Testing a 2-RDM bound against second-order perturbation theory: 10 electrons in 8 orbitals of uracil with its C4–H10 bond stretched to 1.25 Å

Uracil (C₄H₄N₂O₂, SMILES O=c1cc[nH]c(=O)[nH]1, with its heavy atoms numbered from the left), with its C4–H10 bond stretched from 1.08 to 1.25 Å. Bond lengths in Å: C3–C4 1.34; C6–O7 1.21; C6–N8 1.37. We keep 10 electrons in 8 localized RHF/6-31G orbitals, and freeze the other 48. Filled in the mean field: 1 = σ(C6–N8), 2 = p(N5), 3 = π(C6–O7), 4 = p(N8), 5 = π(C3–C4). Empty: 6 = π*(C3–C4), 7 = π*(C6–O7), 8 = σ*(C6–N8).

H = Σ h_pq E_pq + ½ Σ (pq|rs)(E_pq E_rs − δ_qr E_ps), where E_pq = a_p†a_q + b_p†b_q, and a and b annihilate up and down electrons. Our bounds are for this finite model, defined by these rounded integrals, with h_pq = h_qp, (pq|rs) = (qp|rs) = (rs|pq) and all others zero. Repulsion integrals under 12 were replaced by their mean field. All energies are in millihartree.
h11 = −4520, h22 = −3168, h33 = −3135, h44 = −3546, h55 = −2550, h66 = −2290, h77 = −3123, h88 = −3304, h18 = 44, h23 = −150, h24 = −95, h25 = −80, h26 = −118, h27 = −115, h34 = −143, h35 = 16, h36 = 18, h37 = −303, h45 = −33, h46 = 62, h47 = −11, h56 = 83, h57 = 61, h67 = 4
(11|11) = 787, (11|22) = 283, (11|33) = 335, (11|44) = 548, (11|55) = 211, (11|66) = 212, (11|77) = 459, (11|88) = 704, (22|22) = 585, (22|33) = 252, (22|44) = 227, (22|55) = 256, (22|66) = 323, (22|77) = 335, (22|88) = 294, (33|33) = 617, (33|44) = 254, (33|55) = 150, (33|66) = 161, (33|77) = 478, (33|88) = 369, (44|44) = 583, (44|55) = 211, (44|66) = 202, (44|77) = 344, (44|88) = 512, (55|55) = 440, (55|66) = 437, (55|77) = 189, (55|88) = 203, (66|66) = 485, (66|77) = 206, (66|88) = 208, (77|77) = 517, (77|88) = 486, (88|88) = 689
(14|14) = 55, (17|17) = 21, (18|18) = 167, (26|26) = 43, (27|27) = 44, (37|37) = 129, (47|47) = 49, (48|48) = 24, (56|56) = 122, (78|78) = 32
(11|18) = −45, (11|23) = 26, (11|24) = 13, (11|26) = 19, (11|27) = 47, (11|34) = 21, (11|37) = 86, (11|46) = −20, (11|47) = −24, (11|57) = −18, (22|18) = 38, (22|26) = 89, (22|27) = −82, (22|34) = 15, (22|37) = 48, (22|47) = 28, (22|56) = −54, (22|67) = −36, (33|18) = 61, (33|24) = 17, (33|26) = 26, (33|27) = 54, (33|36) = −18, (33|37) = −113, (33|47) = 57, (33|57) = −22, (44|18) = −110, (44|23) = 14, (44|27) = 28, (44|37) = 50, (44|46) = −23, (44|47) = −86, (55|26) = −45, (55|27) = −18, (55|37) = 24, (55|56) = 25, (55|57) = 19, (66|25) = 19, (66|26) = −39, (66|27) = −34, (66|37) = 26, (66|46) = 14, (66|56) = −31, (66|57) = 16, (77|18) = 74, (77|23) = 17, (77|24) = 18, (77|26) = 38, (77|27) = 47, (77|34) = 17, (77|37) = 25, (77|47) = 48, (77|56) = −13, (77|57) = −25, (88|18) = −15, (88|23) = 26, (88|24) = 14, (88|26) = 24, (88|27) = 51, (88|34) = 19, (88|37) = 81, (88|46) = −18, (88|47) = −13, (88|57) = −21
(13|78) = 13, (14|48) = −23, (14|78) = 28, (17|48) = 13, (17|78) = 20, (18|27) = 14, (18|34) = 17, (18|37) = 23, (18|47) = 69, (23|37) = 25, (25|56) = −30, (26|27) = −20, (34|37) = 26, (38|78) = 14, (56|67) = 12

To see why a bound on the energy E of the lowest singlet is loose, we weaken the correlation. Let F = Σ ε_p n_p, where ε is the diagonal of the Fock matrix, and replace H by F + λ(H − F). Does the bound get the energy right to second order in λ, and which conditions make it do so? The variational 2-RDM (two-electron reduced density matrix) lower bound, or bootstrap, is a semidefinite program. Its unknowns are the one- and two-body moments (expectation values), and it minimizes ⟨H⟩ under conditions that the true state meets. The moments that it finds, the minimizer, need not be those of any state. They can be taken real, and averaged over spin rotations and the changes of orbitals' signs that leave H unchanged. We start with the sum rules ⟨N⟩ = 10, ⟨E_pq N⟩ = 10⟨E_pq⟩ and ⟨S²⟩ = 0, and with ⟨O†O⟩ ≥ 0 for every O that removes two electrons (the P condition), adds two (Q) or moves one (G). At each step we try further conditions, shortlist them by their results, and from that list keep the cheapest that gains at least two thirds as much as the best, as λ → 0 when we aim at weak coupling and otherwise at λ = 1. But if we aim at weak coupling and some get the second order right, we keep the cheapest of those.

For orbital 1, say, α1 = a1†a1, β1 = b1†b1, α1′ = 1 − α1, n1 = E11, m1 = 2 − n1, S1 is its spin, and z1, s1 and d1 project on zero, single and double occupation. A configuration lists the number of electrons in each orbital. The upper bound comes from a trial state, here the lowest singlet eigenvector, at −20090.706. Its main configurations, with their weights rounded down, are 22222000 94.1%, 22220200 2.4%, 22022020 1.5%, 02222002 0.40%, 12212011 0.39%, 22122010 0.16%. Numbers are computed in floating point unless they are called proved. Proved bounds are rounded outwards. Unproved energies and gains can be off by 1 in their last digit, as we round them so that they add up. Working uses the printed numbers, an expectation value given without working uses the unrounded moments, and a 0 may be a small number rounded.

The ε_p = h_pp + Σ_i [2(pp|ii) − (pi|pi)], summed over filled i, are −1034, −547, −536, −538, −454, 215, 244 and 669. The mean-field determinant has ⟨H⟩ = −20028.
Second-order perturbation theory lowers the energy by λ² times the sum over excitations of a squared matrix element divided by the rise in F. That is 122²/1338 ≈ 11.12 for 55→66, 129²/1560 ≈ 10.67 for 33→77, 167²/3406 ≈ 8.19 for 11→88, 4(13² − 13·69 + 69²)/2485 ≈ 6.49 for 14→78, 49²/1564 ≈ 1.54 for 44→77, 44²/1582 ≈ 1.22 for 22→77, 43²/1524 ≈ 1.21 for 22→66, 4·23²/2483 ≈ 0.85 for 13→78 and 1.25 for the rest, which add up to 42.54.

At λ = 1, ½ and ¼, the lowest singlet's energy less the determinant's, divided by λ², is −62.706, −50.079 and −45.896. The gaps that P, Q and G leave, divided by λ², are 3.338, 1.449 and 0.985. Their limit as λ → 0 comes from another semidefinite program, for the first- and second-order changes in the moments, and is 0.730. It isn't zero, so P, Q and G get even the second-order energy wrong.

Step 1. We aim at weak coupling, and look at λ = ¼, with the lowest eigenvector there as the trial state. We show a few of the moments, rounded, in units of 10⁻⁶. We mostly pick ones that differ a lot from the trial state's, or that a test below depends on.
moment | meaning | trial state | minimizer
z1 | σ(C6–N8) empty | 176 | 199
m1n8 | holes in σ(C6–N8) times electrons in σ*(C6–N8) | 895 | 965
m5n7 | holes in π(C3–C4) times electrons in π*(C6–O7) | 2 | 388
n6n7 | electrons in π*(C3–C4) times electrons in π*(C6–O7) | 27 | 825
S1·S4 | spin correlation of σ(C6–N8) and p(N8) | −32 | −33
E41² | a pair from σ(C6–N8) to p(N8) | 103 | 178
E74² | a pair from p(N8) to π*(C6–O7) | −15794 | −18965
Against the trial state, the minimizer changes the terms of H that move no electrons by +0.070. Among the others, it saves most on moving a pair from p(N8) to π*(C6–O7) (−0.039), then a pair from σ(C6–N8) to σ*(C6–N8) (−0.038), then a pair from σ(C6–N8) to π*(C6–O7) (−0.019).
With K = n6 + n7 + n8 electrons excited, ⟨K(K − 1)⟩/⟨K⟩ would be 1 for double excitations alone. It is 1.00 in the trial state and 1.65 in the minimizer, whose excitations come in larger bunches.

To leading order, a double excitation's probability is the square of its amplitude, the moment that moves two electrons from given filled to given empty spin orbitals. So the sum of those squares, divided by half the number of excited electrons, should be at most 1 to that order. It is 0.997 in the trial state and 1.022 in the minimizer, which gets more amplitude than it pays for in excited electrons.

To find the numbered tests, we scan thousands of simple inequalities at the minimizer, and pick a few that it breaks, favouring short ones with a large estimated gain.

(1) W = 8 S1·S8 + 3 S1·S4 vanishes unless σ(C6–N8) has an unpaired electron. If only orbital 8 has one too, W ≥ −6, and if only 4 has, W ≥ −9/4. If both have, W is 11/4 in the quartet and −25/4 or ¾ in the doublets. So W ≥ −(25/4) s1.
⟨(25/4) s1 + 8 S1·S8 + 3 S1·S4⟩ = (25/4)(175) + 8(−135) + 3(−33) ≈ −85, which is impossible. The trial state gives 7.7.

Erdahl's T1 condition is ⟨O†O + OO†⟩ ≥ 0 for any sum O of products of three annihilators. The three-body terms cancel.
(2) This tests the amplitude for moving a pair from σ(C6–N8) to p(N8) with the T1 operators u = a1b1a8 and v = a4b4a8, writing (u,v) for ⟨u†v + vu†⟩.
(u,u) = ⟨α1β1α8 + α1′β1′α8′⟩ = ⟨α8 + α1′β1′ − α1′α8 − β1′α8⟩ = 292 + 199 − 286 − 196 = 9
(v,v) = ⟨α4β4α8 + α4′β4′α8′⟩ = ⟨α8 + α4′β4′ − α4′α8 − β4′α8⟩ = 292 + 107 − 57 − 78 = 264
(u,v) = ⟨a4†b4†b1a1⟩ = 89
For O = 4u − v, (O,O) = 16(9) + 264 − 8(89) = −304, which is impossible. The trial state gives 22.2.

T2 is like T1, but for products of a creator followed by two annihilators. T2′ extends T2 by letting each of its two squares add its own single annihilators, on any of the same orbitals, to O. Three sets in braces give the orbitals for each of O's three factors. Doublet or quartet limits O to that spin. We can ask that a few orbitals have a positive reduced density matrix, with only the electron numbers and spins that the other orbitals can complete. Its higher moments are new unknowns, shared with any other condition on those orbitals.
A condition's cost is its number of Lagrange multipliers: one for an equation or inequality, and r(r + 1)/2 for each spin block with r rows, which makes 6304 for P, Q and G.
Several candidates are chosen in advance, with each factor on all the filled or all the empty orbitals. They include two blocks of T2′ that we already expect, together, to get the second order right. To search for good orbitals for another condition, we estimate the gains of many choices at the λ that we look at, solve with up to three of the most promising, and list the best at that λ. Other candidates may just take the orbitals of a numbered test. In all we solve with 16 conditions, and list 13.
condition | cost | gap/λ² at 1 | at ½ | at ¼ | as λ → 0
(1) alone | 1 | 3.301 | 1.417 | 0.963 | 0.708
density matrix of {1,4,8} | 105 | 2.954 | 1.085 | 0.621 | 0.362
T1 on {4,8}{1,4,7}{1,7,8} | 181 | 2.950 | 1.187 | 0.767 | 0.550
density matrix of {1,4,7,8} | 902 | 2.576 | 0.866 | 0.430 | 0.161
T2 on {1,2,3,4,5}†{6,7,8}{6,7,8} | 1155 | 3.338 | 1.449 | 0.985 | 0.730
T2′ on {1,2,3,4,5}†{6,7,8}{6,7,8} | 2011 | 3.237 | 1.166 | 0.579 | 0.175
T1 on {1,2,3,4,5}{1,2,3,4,5}{6,7,8} | 3315 | 3.131 | 1.343 | 0.886 | 0.640
T2′ on {2,4,5,6,7}†{2,4,6}{2,5,6} | 3705 | 2.645 | 1.053 | 0.762 | 0.634
T2′ on {6,7,8}†{1,2,3,4,5}{1,2,3,4,5} | 4651 | 2.940 | 1.076 | 0.540 | 0.151
T2 on {2,3,4,5,6,7}†{2,5,6}{2,4,5,6} | 4761 | 2.663 | 1.058 | 0.767 | 0.646
T2 on {6,7,8}†{1,2,3,4,5}{6,7,8} | 5130 | 3.083 | 1.299 | 0.874 | 0.651
T2′ on {1,2,3,4,5}†{6,7,8}{6,7,8} plus T2′ on {6,7,8}†{1,2,3,4,5}{1,2,3,4,5} | 6662 | 2.866 | 0.918 | 0.394 | 0.000
doublet T1 | 14196 | 1.544 | 0.502 | 0.354 | 0.314
The cheapest that gets the second order right, to these digits, is T2′ on {1,2,3,4,5}†{6,7,8}{6,7,8} plus T2′ on {6,7,8}†{1,2,3,4,5}{1,2,3,4,5}. We keep T2′ on {1,2,3,4,5}†{6,7,8}{6,7,8} plus T2′ on {6,7,8}†{1,2,3,4,5}{1,2,3,4,5}.

Step 2. We aim at full strength, and look at λ = 1. The unit is now 10⁻⁴.
moment | meaning | trial state | minimizer
d8 | σ*(C6–N8) doubly occupied | 45 | 53
m1n8 | holes in σ(C6–N8) times electrons in σ*(C6–N8) | 220 | 244
m5n7 | holes in π(C3–C4) times electrons in π*(C6–O7) | 27 | 121
n6n7 | electrons in π*(C3–C4) times electrons in π*(C6–O7) | 34 | 246
E72² | a pair from p(N5) to π*(C6–O7) | −609 | −848
Against the trial state, the minimizer changes the terms of H that move no electrons by +5.74. Among the others, it saves most on moving a pair from p(N5) to π*(C6–O7) (−1.05), then a pair from p(N5) to π*(C3–C4) (−1.05), then a pair from p(N8) to π*(C6–O7) (−0.95).
⟨K(K − 1)⟩/⟨K⟩ is 1.44, against 1.04 in the trial state.

(3) X = α1′ + α4′ − α8 takes integer values, so X(X − 1) ≥ 0.
⟨½X(X − 1)⟩ = ⟨α8 + α1′α4′ − α1′α8 − α4′α8⟩ = 74 + 8 − 72 − 14 = −4, which is impossible. The trial state gives 0.1.

(4) W = 5 S1·S8 − 3 S4·S8 vanishes unless σ*(C6–N8) has an unpaired electron. If only orbital 1 has one too, W ≥ −15/4, and if only 4 has, W ≥ −¾. If both have, W is ½ in the quartet and −4 or 3 in the doublets. So W ≥ −4 s8.
⟨4 s8 + 5 S1·S8 − 3 S4·S8⟩ = 4(43) + 5(−34) − 3(11) = −31, which is impossible. The trial state gives 3.1.

Braces limit O to some orbitals.
We solve with 9 conditions, and list 7.
condition | cost | gap/λ² at 1 | at ½ | at ¼ | as λ → 0
(3) for every choice of orbitals | 56 | 2.658 | 0.840 | 0.360 | 0.000
(4) for every choice of orbitals | 336 | 2.787 | 0.899 | 0.384 | 0.000
T1 on {1,2,3,4,5}{1,2,3,4,5}{6,7,8} | 3315 | 2.631 | 0.836 | 0.360 | 0.000
T2 on {6,7,8}†{1,2,3,4,5}{6,7,8} | 5130 | 2.694 | 0.855 | 0.361 | 0.000
T1 on {1,2,3,4,5,7,8} | 6958 | 2.023 | 0.626 | 0.272 | 0.000
T1 on {6,7,8}{1,3,5,6,7}{1,2,4,5,6,7,8} | 7162 | 2.246 | 0.682 | 0.288 | 0.000
T2 on {2,4,5,6,7}†{2,4,5,6}{2,5,6,7} | 7945 | 2.052 | 0.548 | 0.225 | 0.000
We keep T1 on {1,2,3,4,5,7,8}.

Step 3. We aim at full strength, and look at λ = 1.
moment | meaning | trial state | minimizer
z2 | p(N5) empty | 26 | 41
m5n7 | holes in π(C3–C4) times electrons in π*(C6–O7) | 27 | 159
n6n7 | electrons in π*(C3–C4) times electrons in π*(C6–O7) | 34 | 210
E62² | a pair from p(N5) to π*(C3–C4) | −632 | −860
E62n7 | an electron from p(N5) to π*(C3–C4), times electrons in π*(C6–O7) | −22 | −111
Against the trial state, the minimizer changes the terms of H that move no electrons by +4.62. Among the others, it saves most on moving a pair from p(N5) to π*(C3–C4) (−0.98), then a pair from p(N5) to π*(C6–O7) (−0.85), then an electron from p(N5) to π*(C3–C4) (−0.68).
⟨K(K − 1)⟩/⟨K⟩ is 1.46, against 1.04 in the trial state.

(5) This tests the amplitude for moving an electron from p(N5) to π*(C3–C4) with the T2 operators u = b2†a2a7 and v = b6†a2a7.
(u,u) = ⟨α2β2′α7 + α2′β2α7′⟩ = ⟨α2′ − α2′β2′ − α2′α7 + β2′α7⟩ = 45 − 41 − 37 + 33 = 0
(v,v) = ⟨α2β6′α7 + α2′β6α7′⟩ = ⟨α7 + α2′β6 − α2′α7 − β6α7⟩ = 251 + 37 − 37 − 51 = 200
(u,v) = ⟨b6†b2α2′ − b6†b2α7⟩ = 3 − (−29) = 32
For O = 8u − v, (O,O) = 64(0) + 200 − 16(32) = −312, which is impossible. The trial state gives 258.

(6) The spin of p(N8) can couple to p(N5) only while that holds one electron, and S2·S4 is −¾ in a singlet and ¼ in a triplet. So S2·S4 ≤ ¼ s2.
⟨¼ s2 − S2·S4⟩ = ¼(8) − 6 = −4, which is impossible. The trial state gives 1.6.

We solve with 8 conditions, and list 7.
condition | cost | gap/λ² at 1 | at ½ | at ¼ | as λ → 0
(6) for every choice of orbitals | 56 | 2.012 | 0.622 | 0.270 | 0.000
T2 on {2,6,7} | 423 | 1.945 | 0.558 | 0.234 | 0.000
T1 on {1,2,3,4,5}{6,7,8}{6,7,8} | 1155 | 2.022 | 0.623 | 0.267 | 0.000
T1 on {1,2,3,4,5}{1,2,3,4,5}{6,7,8} | 3315 | 2.010 | 0.622 | 0.270 | 0.000
T1 on {1,2,3,4,5,6,7} | 6958 | 1.500 | 0.393 | 0.168 | 0.000
T2′ on {2,3,5,6,7}†{2,5,6,7}{2,3,5,6,7} | 9790 | 1.073 | 0.265 | 0.099 | 0.000
quartet T2 on {2,3,4,5,6,7}†{1,3,4,5,6,7,8}{2,3,4,5,6,7,8} | 14196 | 1.138 | 0.224 | 0.067 | 0.000
We keep T2′ on {2,3,5,6,7}†{2,5,6,7}{2,3,5,6,7}.

Step 4. We aim at full strength, and look at λ = 1.
moment | meaning | trial state | minimizer
z1 | σ(C6–N8) empty | 44 | 46
m2n8 | holes in p(N5) times electrons in σ*(C6–N8) | 2 | 59
n6n8 | electrons in π*(C3–C4) times electrons in σ*(C6–N8) | 8 | 65
S1·S8 | spin correlation of σ(C6–N8) and σ*(C6–N8) | −33 | −35
E81² | a pair from σ(C6–N8) to σ*(C6–N8) | −1303 | −1327
Against the trial state, the minimizer changes the terms of H that move no electrons by +2.73. Among the others, it saves most on moving a pair from σ(C6–N8) to σ*(C6–N8) (−0.40), then a pair from p(N8) to π*(C6–O7) (−0.38), then an electron from σ(C6–N8) to σ*(C6–N8) (−0.27).
⟨K(K − 1)⟩/⟨K⟩ is 1.20, against 1.04 in the trial state.

(7) W = 5 S1·S8 − 3 S1·S7 vanishes unless σ(C6–N8) has an unpaired electron. If only orbital 8 has one too, W ≥ −15/4, and if only 7 has, W ≥ −¾. If both have, W is ½ in the quartet and −4 or 3 in the doublets. So W ≥ −4 s1.
⟨4 s1 + 5 S1·S8 − 3 S1·S7⟩ = 4(48) + 5(−35) − 3(9) = −10, which is impossible. The trial state gives 2.2.

(8) X = α1′ + α6 − α8 takes integer values, so X(X − 1) ≥ 0.
⟨½X(X − 1)⟩ = ⟨α8 + α1′α6 − α1′α8 − α6α8⟩ = 73 + 11 − 69 − 18 = −3, which is impossible. The trial state gives 2.5. Mixing in 3/5.5 ≈ 55% of the trial state would repair it, so alone it can close at most that much of the gap.

We solve with 9 conditions, and list 8.
condition | cost | gap/λ² at 1 | at ½ | at ¼ | as λ → 0
(8) alone | 1 | 1.065 | 0.262 | 0.098 | 0.000
density matrix of {1,7,8} | 105 | 0.988 | 0.236 | 0.087 | 0.000
density matrix of {1,4,7,8} | 902 | 0.908 | 0.195 | 0.060 | 0.000
T1 on {1,2,3,4,5}{6,7,8}{6,7,8} | 1155 | 1.073 | 0.264 | 0.098 | 0.000
T2 on {6,7,8}†{1,2,3,4,5}{6,7,8} | 5130 | 1.027 | 0.235 | 0.083 | 0.000
quartet T2 on {1,2,3,4,5,7,8} | 10878 | 0.896 | 0.180 | 0.057 | 0.000
T2 on {1,2,3,4,5}†{1,2,3,4,5}{6,7,8} | 14175 | 0.966 | 0.219 | 0.077 | 0.000
all of T1 | 15792 | 0.938 | 0.223 | 0.083 | 0.000
We keep the density matrix of {1,4,7,8}.

At λ = 1 the gap is now 0.908, and the error in the second-order energy has gone from 0.730 to 0.000. Leaving out each addition in turn would lose 0.047, 0.284, 0.914 and 0.165 at λ = 1. For comparison, P, Q and G would leave 1.426 with all of T1 at a cost of 15792, or 0.077 with all of T2′ at a cost of 164856.

For the conditions that we kept, the Lagrange multipliers write H as a constant plus terms with nonnegative expectation values (a sum-of-squares certificate, too long to print). Rounding them and the trial state, checking in exact arithmetic and rounding the result outwards proves −20091.615 ≤ E ≤ −20090.706.
Evaluating the certificate in the trial state shows where the remaining gap is, rounded so as to add up: 0.004 in P, 0.083 in Q, 0.397 in G, 0.035 in T2′ on {1,2,3,4,5}†{6,7,8}{6,7,8} plus T2′ on {6,7,8}†{1,2,3,4,5}{1,2,3,4,5}, 0.133 in T1 on {1,2,3,4,5,7,8}, 0.227 in T2′ on {2,3,5,6,7}†{2,5,6,7}{2,3,5,6,7} and 0.029 in the density matrix of {1,4,7,8}.